Conditions for an energy difference from 2-RDM bounds: 6 electrons in 6 orbitals of ScH₅²⁻ with its Sc–H2, Sc–H3, Sc–H4, Sc–H5 and Sc–H6 bonds stretched to 4.20 Å

ScH₅²⁻, square pyramidal at the metal, with its Sc–H2, Sc–H3, Sc–H4, Sc–H5 and Sc–H6 bonds stretched from 1.78 to 4.20 Å. We keep 6 electrons in 6 delocalized RHF/def2-SVP orbitals, named by their main parts, and freeze the other 22. Filled in the mean field: 1 = σ(Sc–H3) + σ(Sc–H4) + σ(Sc–H5), 2 = σ(Sc–H5), 3 = σ(Sc–H3) − σ(Sc–H4). Empty: 4 = σ*(H3–Sc–H4) − σ*(H5–Sc–H6), 5 = σ*(H3–Sc–H4) + σ*(H5–Sc–H6), 6 = dx²−y²(Sc).

H = Σ h_pq E_pq + ½ Σ (pq|rs)(E_pq E_rs − δ_qr E_ps), where E_pq = a_p†a_q + b_p†b_q, and a and b annihilate up and down electrons. Our bounds are for this finite model, defined by these rounded integrals, with h_pq = h_qp, (pq|rs) = (qp|rs) = (rs|pq) and all others zero. Repulsion integrals under 2 were replaced by their mean field. All energies are in millihartree.
h11 = −835, h22 = −868, h33 = −818, h44 = −817, h55 = −683, h66 = −857, h12 = −2, h14 = 15, h15 = −29, h24 = 7, h25 = −23, h36 = 4, h45 = −37
(11|11) = 206, (11|22) = 144, (11|33) = 221, (11|44) = 198, (11|55) = 164, (11|66) = 206, (22|22) = 350, (22|33) = 109, (22|44) = 200, (22|55) = 162, (22|66) = 202, (33|33) = 267, (33|44) = 166, (33|55) = 150, (33|66) = 139, (44|44) = 293, (44|55) = 196, (44|66) = 363, (55|55) = 181, (55|66) = 223, (66|66) = 553
(12|12) = 27, (13|13) = 135, (14|14) = 58, (15|15) = 31, (16|16) = 3, (23|23) = 6, (24|24) = 74, (25|25) = 29, (26|26) = 3, (34|34) = 47, (35|35) = 34, (45|45) = 26, (46|46) = 7, (56|56) = 6
(11|12) = −22, (11|14) = 14, (11|15) = 17, (11|24) = 15, (11|25) = −10, (11|45) = 28, (22|12) = 53, (22|14) = −48, (22|15) = 3, (22|24) = −55, (22|25) = 62, (22|36) = −2, (22|45) = −33, (33|12) = −29, (33|14) = 55, (33|15) = 44, (33|24) = −2, (33|25) = −17, (33|45) = 43, (44|12) = −25, (44|14) = −55, (44|15) = −15, (44|24) = 63, (44|25) = −6, (55|12) = −8, (55|14) = −19, (55|15) = −11, (55|24) = 22, (55|25) = −4, (66|12) = −43, (66|14) = −107, (66|15) = −52, (66|24) = 124, (66|25) = −20
(12|14) = −4, (12|24) = −35, (12|25) = 22, (12|45) = −16, (13|23) = −29, (13|26) = −2, (13|34) = 77, (13|35) = 61, (14|15) = 33, (14|24) = −28, (14|25) = −10, (14|45) = 19, (15|24) = −26, (15|25) = 5, (15|45) = 10, (16|46) = −3, (16|56) = −4, (23|34) = −17, (23|35) = −14, (24|25) = −34, (24|45) = 7, (25|45) = −11, (26|46) = 4, (34|35) = 39

Let Δ be the energy of the lowest doublet with 5 electrons less that of the lowest singlet with 6, which is an ionization energy within these orbitals. The difference of two lower bounds only estimates Δ. A rigorous window takes each lower bound against the other state's upper bound, so its width is the sum of the two gaps. Which conditions narrow it? The variational 2-RDM (two-electron reduced density matrix) lower bound, or bootstrap, is a semidefinite program. Its unknowns are the one- and two-body moments (expectation values), and it minimizes ⟨H⟩ under conditions that the true state meets. The moments that it finds, the minimizer, need not be those of any state. They can be taken real, and averaged over spin rotations and the changes of orbitals' signs that leave H unchanged. For an open shell, averaging over rotations makes the program smaller but the bound weaker. We start with the sum rules ⟨N⟩ = 6, ⟨E_pq N⟩ = 6⟨E_pq⟩ and ⟨S²⟩ = 0 for the singlet, or ⟨N⟩ = 5, ⟨E_pq N⟩ = 5⟨E_pq⟩ and ⟨S²⟩ = ¾ for the doublet, and with ⟨O†O⟩ ≥ 0 for every O that removes two electrons (the P condition), adds two (Q) or moves one (G). At each step we try further conditions, going on to larger ones, up to a limit, if none gains much. We shortlist them by their results, and from that list keep for both states the cheapest that narrows the window at least nine tenths as much as the best. Where a cost differs between the states we give the larger.

For orbital 1, say, α1 = a1†a1, β1 = b1†b1, α1′ = 1 − α1, n1 = E11, m1 = 2 − n1, q1 = n1 − 1, S1 is its spin, and z1, s1 and d1 project on zero, single and double occupation. Numbers are computed in floating point unless they are called proved. Proved bounds are rounded outwards. Unproved energies and gains can be off by 1 in their last digit, as we round them so that they add up. Working uses the printed numbers, an expectation value given without working uses the unrounded moments, and a 0 may be a small number rounded.

The upper bounds come from trial states. Their main configurations are given as the number of electrons in each orbital, with their weights rounded down.
With 6 electrons, the lowest singlet eigenvector is at −2750.003, with 222000 63.6%, 202200 9.1%, 112200 6.2%, 212100 6.0%, 202110 2.9%, 220110 2.7%.
With 5 electrons, the lowest doublet eigenvector is at −2806.844, with 211001 29.0%, 121001 26.1%, 111011 11.3%, 111101 10.6%, 201101 6.4%, 021101 5.1%.
They put Δ at −56.841.

Step 1. P, Q and G leave gaps of 6.163 and 5.640. So the difference of the two lower bounds has an error of +0.523, and the window on Δ has width 11.803.

We look at the singlet. We show a few of the moments, rounded, in units of 10⁻⁴. We mostly pick ones that differ a lot from the trial state's, or that a test below depends on.
moment | meaning | trial state | minimizer
m3 | holes in orbital 3 | 1015 | 2072
n6 | electrons in dx²−y²(Sc) | 17 | 701
z3 | orbital 3 empty | 500 | 731
S3·S4 | spin correlation of orbital 3 and orbital 4 | 0 | −395
S3·S6 | spin correlation of orbital 3 and dx²−y²(Sc) | −10 | −265
E41 | an electron from orbital 1 to orbital 4 | 109 | 76
E42 | an electron from σ(Sc–H5) to orbital 4 | 1467 | 996
Against the trial state, the minimizer changes the terms of H that move no electrons by +19.78. Among the others, it saves most on moving an electron from orbital 1 to orbital 4 (−16.33), then an electron from σ(Sc–H5) to orbital 4 (−5.92).
With K = n4 + n5 + n6 electrons excited, ⟨K(K − 1)⟩/⟨K⟩ would be 1 for double excitations alone. It is 1.00 in the trial state and 1.26 in the minimizer, whose excitations come in larger bunches.

To find the numbered tests, we scan thousands of simple inequalities at the minimizer, and pick a few that it breaks, favouring short ones with a large estimated gain.

(1) An odd number of electrons in orbital 4 and dx²−y²(Sc) leaves a net spin. With Y = n4 + n6 − 1 and T = 2 S3 + S4 + S6, Y + 2Tz is odd, so its square is at least 1, and averaging over rotations gives 3Y² + 4T² ≥ 3.
⟨Y²⟩ = ⟨1 − n4 − n6 + 2 d4 + 2 d6 + 2 n4n6⟩ = 10000 − 4981 − 701 + 2(1599) + 2(8) + 2(297) = 8126
⟨T²⟩ = ⟨3 s3 + ¾ s4 + ¾ s6 + 4 S3·S4 + 4 S3·S6 + 2 S4·S6⟩ = 3(611) + ¾(1784) + ¾(686) + 4(−395) + 4(−265) + 2(−33) = 979.5
⟨3Y² + 4T² − 3⟩ = 3(8126) + 4(979.5) − 30000 = −1704, which is impossible. The trial state gives 87.

Erdahl's T2 condition is ⟨O†O + OO†⟩ ≥ 0 for any sum O of products of a creator followed by two annihilators. The three-body terms cancel.
(2) This tests the amplitude for moving an electron from orbital 4 to orbital 5 with the T2 operators u = b3†a3a4, v = b6†a4a6 and w = b3†a3a5, writing (u,v) for ⟨u†v + vu†⟩.
(u,u) = ⟨α3β3′α4 + α3′β3α4′⟩ = ⟨½ m3 − z3 + ⅔ S3·S4⟩ = ½(2072) − 731 + ⅔(−395) ≈ 42
(v,v) = ⟨α4α6β6′ + α4′α6′β6⟩ = ⟨½ n6 − d6 + ⅔ S4·S6⟩ = ½(701) − 8 + ⅔(−33) = 320.5
(w,w) = ⟨α3β3′α5 + α3′β3α5′⟩ = ⟨½ m3 − z3 + ⅔ S3·S5⟩ = ½(2072) − 731 + ⅔(11) ≈ 312
(u,v) = ⟨a3†b6†b3a6⟩ = ⟨−⅔ S3·S6⟩ = −⅔(−265) ≈ 177
(u,w) = ⟨−a5†a4α3′ + a5†a4β3′⟩ = ⟨⅙ E54m3 − ⅓ E53E34⟩ = ⅙(860) − ⅓(−82) ≈ 171
(v,w) = 0
For O = 6u − 3v − 2w, (O,O) = 36(42) + 9(320.5) + 4(312) − 36(177) − 24(171) + 12(0) = −4831.5, which is impossible. The trial state gives 105.

We look at the doublet.
moment | meaning | trial state | minimizer
d5 | orbital 5 doubly occupied | 370 | 730
s6 | dx²−y²(Sc) singly occupied | 9948 | 4397
S3·S6 | spin correlation of orbital 3 and dx²−y²(Sc) | −4726 | −184
E42² | a pair from σ(Sc–H5) to orbital 4 | −34 | −1996
E52E45 | electrons from σ(Sc–H5) to orbital 5 and from orbital 5 to orbital 4 | −412 | −1150
Against the trial state, the minimizer changes the terms of H that move no electrons by −16.58. Among the others, it saves most on moving a pair from σ(Sc–H5) to orbital 4 (−14.52), then a pair from orbital 1 to orbital 4 (−12.62), then two electrons from orbital 1 to orbitals 4 and 5 (−10.54).

(3) This tests the amplitude for moving an electron from σ(Sc–H5) to orbital 4 with the T2 operators u = b5†a2a5, v = b5†a4a5 and w = b5†a1a4.
(u,u) = ⟨α2α5β5′ + α2′α5′β5⟩ = ⟨½ n5 − d5 + ⅔ S2·S5⟩ = 339
(v,v) = ⟨α4α5β5′ + α4′α5′β5⟩ = ⟨½ n5 − d5 + ⅔ S4·S5⟩ = 299
(w,w) = ⟨α1α4β5′ + α1′α4′β5⟩ = ⟨¼ n4 + ¼ n5 + ¼ q1n4 − ¼ q1n5 − ¼ n4n5 + ⅓ S1·S4 + ⅓ S1·S5 + ⅓ S4·S5⟩ = 1187
(u,v) = ⟨a4†a2α5 − a4†a2β5⟩ = ⟨−⅙ E42n5 − ⅓ E52E45⟩ = 413
(u,w) = ⟨a2†a5†a4a1⟩ = ⟨⅙ E21E54 − ⅙ E51E24⟩ = 564
(v,w) = ⟨−a5†a1α4 + a5†a1β5⟩ = ⟨½ E51n5 − ⅙ E51n4 + ⅙ E41E54⟩ = 192
For O = 3u − 2v − w, (O,O) = 9(339) + 4(299) + 1187 − 12(413) − 6(564) + 4(192) = −2138, which is impossible. The trial state gives 3331. Mixing in 2138/5469 ≈ 39% of the trial state would repair it, so alone it can close at most that much of the gap.

T1 is like T2, but for products of three annihilators. Braces limit O to some orbitals. Three sets in braces give the orbitals for each of O's three factors. Doublet or quartet limits O to that spin. We can ask that a few orbitals have a positive reduced density matrix, with only the electron numbers and spins that the other orbitals can complete. Its higher moments are new unknowns, shared with any other condition on those orbitals.
A condition's cost is its number of Lagrange multipliers: one for an equation or inequality, and r(r + 1)/2 for each spin block with r rows, which makes 2034 for P, Q and G. Its gain is the rise in the bound when we add it and solve again.
To search for good orbitals for a type of condition, we estimate the gains of many choices for one state, solve with up to three of the most promising, and list the best for that state. Other candidates may just take the orbitals of a numbered test. In all we solve with 25 conditions, and list 12. From a long list like this one we also drop some at random, but never the best of all for that state.
condition | cost | singlet's gain | doublet's gain | error | width
(1) alone | 1 | 0.065 | 0.000 | +0.458 | 11.738
(3) alone | 1 | 0.000 | 0.050 | +0.573 | 11.753
(2) with any coefficients | 6 | 0.217 | 0.000 | +0.306 | 11.586
T1 on {1,2,4} | 37 | 0.015 | 0.008 | +0.516 | 11.780
T2 on {5}†{1,5}{2,4} | 46 | 0.000 | 0.076 | +0.599 | 11.727
quartet T1 on {1,2,3,5,6} | 55 | 0.137 | 0.155 | +0.541 | 11.511
density matrix of {3,4,6} | 105 | 0.142 | 0.000 | +0.381 | 11.661
density matrix of {2,4,5} | 105 | 0.849 | 0.202 | −0.124 | 10.752
T2 on {3,6}†{3,6}{4,5} | 172 | 0.351 | 0.000 | +0.172 | 11.452
T1 on {1,3,4,5} | 220 | 1.176 | 0.596 | −0.057 | 10.031
density matrices of {1,4,5}, {2,4,5} and {3,4,5} | 315 | 1.105 | 0.328 | −0.254 | 10.370
T2 on {4,5}†{1,2,4}{2,4,5} | 484 | 0.699 | 0.542 | +0.366 | 10.562
We keep T1 on {1,3,4,5}, and the gaps become 4.987 and 5.044.

Step 2. The doublet has the larger gap.
moment | meaning | trial state | minimizer
q6 | excess electrons in dx²−y²(Sc) | −51 | −5072
s6 | dx²−y²(Sc) singly occupied | 9948 | 4925
S3·S6 | spin correlation of orbital 3 and dx²−y²(Sc) | −4726 | 373
E41² | a pair from orbital 1 to orbital 4 | −205 | −2161
E42² | a pair from σ(Sc–H5) to orbital 4 | −34 | −1784

The negative eigenvalues of the whole T1 matrix, over spin orbitals, add up to −11354 in those units, with most weight on products of the orbitals 235 (12%), 125 (9%), 124 (9%) and 135 (8%). Those of T2 add up to −41950, led by 4†25 (3%), 1†12 (3%), 2†23 (3%) and 1†13 (3%).

We solve with 25 conditions, and list 11.
condition | cost | singlet's gain | doublet's gain | error | width
density matrix of {1,2} | 15 | 0.000 | 0.000 | −0.057 | 10.031
T1 on {1,2,4} | 37 | 0.001 | 0.016 | −0.042 | 10.014
quartet T1 on {1,3,4,5,6} | 55 | 0.029 | 0.000 | −0.086 | 10.002
T2 on {1,2}†{1,2}{3,6} | 172 | 0.000 | 0.086 | +0.029 | 9.945
quartet T1 | 210 | 0.094 | 0.473 | +0.322 | 9.464
T1 on {1,2,4,5} | 220 | 0.142 | 0.456 | +0.257 | 9.433
density matrices of {1,2,3}, {1,2,4} and {1,2,5} | 315 | 0.177 | 0.236 | +0.002 | 9.618
quartet T2 on {1,2,4,5,6}†{1,3,5}{2,3,5} | 465 | 0.155 | 0.290 | +0.078 | 9.586
T1 on {1,2,3,4,5} | 875 | 1.379 | 1.929 | +0.493 | 6.723
T2 on {1,2,4,5}†{1,5}{2,4,5} | 1200 | 0.511 | 0.460 | −0.108 | 9.060
T1 on {1,2,3}{1,2,5}{3,4,5,6} | 1217 | 0.825 | 1.654 | +0.772 | 7.552
We keep T1 on {1,2,3,4,5}, and the gaps become 3.608 and 3.115. The window is narrower, but the two errors cancel less well than before.

Step 3. The singlet has the larger gap.
moment | meaning | trial state | minimizer
n6 | electrons in dx²−y²(Sc) | 17 | 961
m2n6 | holes in σ(Sc–H5) times electrons in dx²−y²(Sc) | 9 | 634
S3·S6 | spin correlation of orbital 3 and dx²−y²(Sc) | −10 | −270
E41 | an electron from orbital 1 to orbital 4 | 109 | 339
E42 | an electron from σ(Sc–H5) to orbital 4 | 1467 | 1020

We solve with 6 conditions, and list 4.
condition | cost | singlet's gain | doublet's gain | error | width
quartet T1 | 210 | 0.032 | 0.149 | +0.610 | 6.542
T1 on {1,3}{2,6}{3,4,5} | 308 | 0.010 | 0.026 | +0.509 | 6.687
density matrices of {1,2,3}, {1,2,4}, {1,2,5} and {2,4,5} | 420 | 0.189 | 0.084 | +0.388 | 6.450
density matrix of {1,2,4,5} | 860 | 1.240 | 0.819 | +0.072 | 4.664
We keep the density matrix of {1,2,4,5}, and the gaps become 2.368 and 2.296.

Step 4. The singlet has the larger gap.
moment | meaning | trial state | minimizer
n6 | electrons in dx²−y²(Sc) | 17 | 596
S3·S6 | spin correlation of orbital 3 and dx²−y²(Sc) | −10 | −215
E41 | an electron from orbital 1 to orbital 4 | 109 | 216
E42 | an electron from σ(Sc–H5) to orbital 4 | 1467 | 1176
E62E13 | electrons from σ(Sc–H5) to dx²−y²(Sc) and from orbital 3 to orbital 1 | 62 | 494

(4) This tests the amplitude for moving two electrons from orbital 1 and σ(Sc–H5) to orbital 3 and dx²−y²(Sc) with the T2 operators u = b3†a3a6, v = b1†a2a3 and w = b3†a1a2.
(u,u) = ⟨α3β3′α6 + α3′β3α6′⟩ = ⟨½ m3 − z3 + ⅔ S3·S6⟩ = −16, which is already impossible
(v,v) = ⟨β1′α2α3 + β1α2′α3′⟩ = ⟨½ m1 − ¼ m1m2 − ¼ m1m3 + ¼ m2m3 + ⅓ S1·S2 + ⅓ S1·S3 + ⅓ S2·S3⟩ = 551
(w,w) = ⟨α1α2β3′ + α1′α2′β3⟩ = ⟨½ m3 + ¼ m1m2 − ¼ m1m3 − ¼ m2m3 + ⅓ S1·S2 + ⅓ S1·S3 + ⅓ S2·S3⟩ = 578
(u,v) = ⟨a6†b1†b3a2⟩ = ⟨⅙ E12E63 + ⅓ E62E13⟩ = 89
(u,w) = ⟨a3†a6†a2a1⟩ = ⟨⅙ E31E62 − ⅙ E61E32⟩ = 90
(v,w) = ⟨a3†b3†b1a1⟩ = ⟨½ E31²⟩ = 351
For O = 10u − v − w, (O,O) = 100(−16) + 551 + 578 − 20(89) − 20(90) + 2(351) = −3349, which is impossible. The trial state gives 1453. So alone it can close at most 3349/4802 ≈ 70% of the gap.

We solve with 9 conditions, and list 7.
condition | cost | singlet's gain | doublet's gain | error | width
(4) alone | 1 | 0.021 | 0.000 | +0.051 | 4.643
T2 on {1,3}†{1,3}{2,6} | 172 | 0.023 | 0.000 | +0.049 | 4.641
quartet T1 | 210 | 0.007 | 0.079 | +0.144 | 4.578
density matrices of {1,3,6}, {2,3,6}, {3,4,6} and {3,5,6} | 420 | 0.009 | 0.016 | +0.079 | 4.639
density matrix of {2,3,4,5} | 860 | 0.964 | 0.028 | −0.864 | 3.672
T1 on {1,3}{1,4,5,6}{1,2,3,4,5} | 1171 | 0.053 | 0.434 | +0.453 | 4.177
T1 on {1,3}{1,2,3,4,5}{1,2,3,4,6} | 1217 | 0.029 | 0.516 | +0.559 | 4.119
We keep the density matrix of {2,3,4,5}, and the gaps become 1.404 and 2.268. The window is narrower, but the two errors cancel less well than before.

Step 5. The doublet has the larger gap.
moment | meaning | trial state | minimizer
q6 | excess electrons in dx²−y²(Sc) | −51 | −1433
s6 | dx²−y²(Sc) singly occupied | 9948 | 8562
S3·S6 | spin correlation of orbital 3 and dx²−y²(Sc) | −4726 | −2373
E41² | a pair from orbital 1 to orbital 4 | −205 | −825
E42² | a pair from σ(Sc–H5) to orbital 4 | −34 | −510

T2′ extends T2 by letting each of its two squares add its own single annihilators, on any of the same orbitals, to O.
We solve with 17 conditions, and list 9.
condition | cost | singlet's gain | doublet's gain | error | width
quartet T1 | 210 | 0.001 | 0.072 | −0.793 | 3.599
T2 on {3,6}†{2,4,5}{1,2,4,5} | 543 | 0.000 | 0.118 | −0.746 | 3.554
density matrix of {1,2,3,6} | 860 | 0.132 | 0.278 | −0.718 | 3.262
T1 on {1,2,3,4,6} | 875 | 0.000 | 0.119 | −0.745 | 3.553
T1 on {3,6}{1,2,4,5,6}{1,2,4,5,6} | 1171 | 0.071 | 0.484 | −0.451 | 3.117
all of T1 | 2695 | 0.086 | 0.879 | −0.071 | 2.707
T2′ on {1,2,3,6} | 2928 | 0.025 | 0.032 | −0.857 | 3.615
T2 on {1,2,3,4,5}†{2,3,6}{2,5,6} | 2950 | 0.024 | 0.091 | −0.797 | 3.557
quartet T2 | 4095 | 0.109 | 0.401 | −0.572 | 3.162
We keep all of T1, and the gaps become 1.318 and 1.389.

Step 6. The doublet has the larger gap.
moment | meaning | trial state | minimizer
q6 | excess electrons in dx²−y²(Sc) | −51 | −1583
s6 | dx²−y²(Sc) singly occupied | 9948 | 8414
S3·S6 | spin correlation of orbital 3 and dx²−y²(Sc) | −4726 | −3688
E41² | a pair from orbital 1 to orbital 4 | −205 | −790
E42² | a pair from σ(Sc–H5) to orbital 4 | −34 | −553

We solve with 8 conditions, and list 4.
condition | cost | singlet's gain | doublet's gain | error | width
quartet T1 | 210 | 0.000 | 0.000 | −0.071 | 2.707
density matrix of {1,2,4,6} | 860 | 0.663 | 0.257 | −0.477 | 1.787
T1 on {1,2,3,4,6} | 875 | 0.000 | 0.000 | −0.071 | 2.707
T2 on {2,3,6}†{2,3,4,6}{1,2,4,5,6} | 5274 | 0.044 | 0.000 | −0.115 | 2.663
We keep the density matrix of {1,2,4,6}, and the gaps become 0.655 and 1.132. The window is narrower, but the two errors cancel less well than before.

For comparison, P, Q and G would leave 3.381 and 2.233 with all of T1 at a cost of 2695, or 0.209 and 0.706 with all of T2′ at a cost of 30201.

For the member of the multiplet with Sz = S, which S₊ annihilates, instead of the average over rotations, P, Q and G alone would cost 5772 and leave an energy gap of 4.144 for the doublet.

For the conditions that we kept, the Lagrange multipliers write H as a constant plus terms with nonnegative expectation values (a sum-of-squares certificate, too long to print). Rounding them and the trial states, checking in exact arithmetic and rounding the result outwards proves −2750.659 ≤ E(singlet) ≤ −2750.003 and −2807.977 ≤ E(doublet) ≤ −2806.844.
So −57.974 ≤ Δ ≤ −56.185.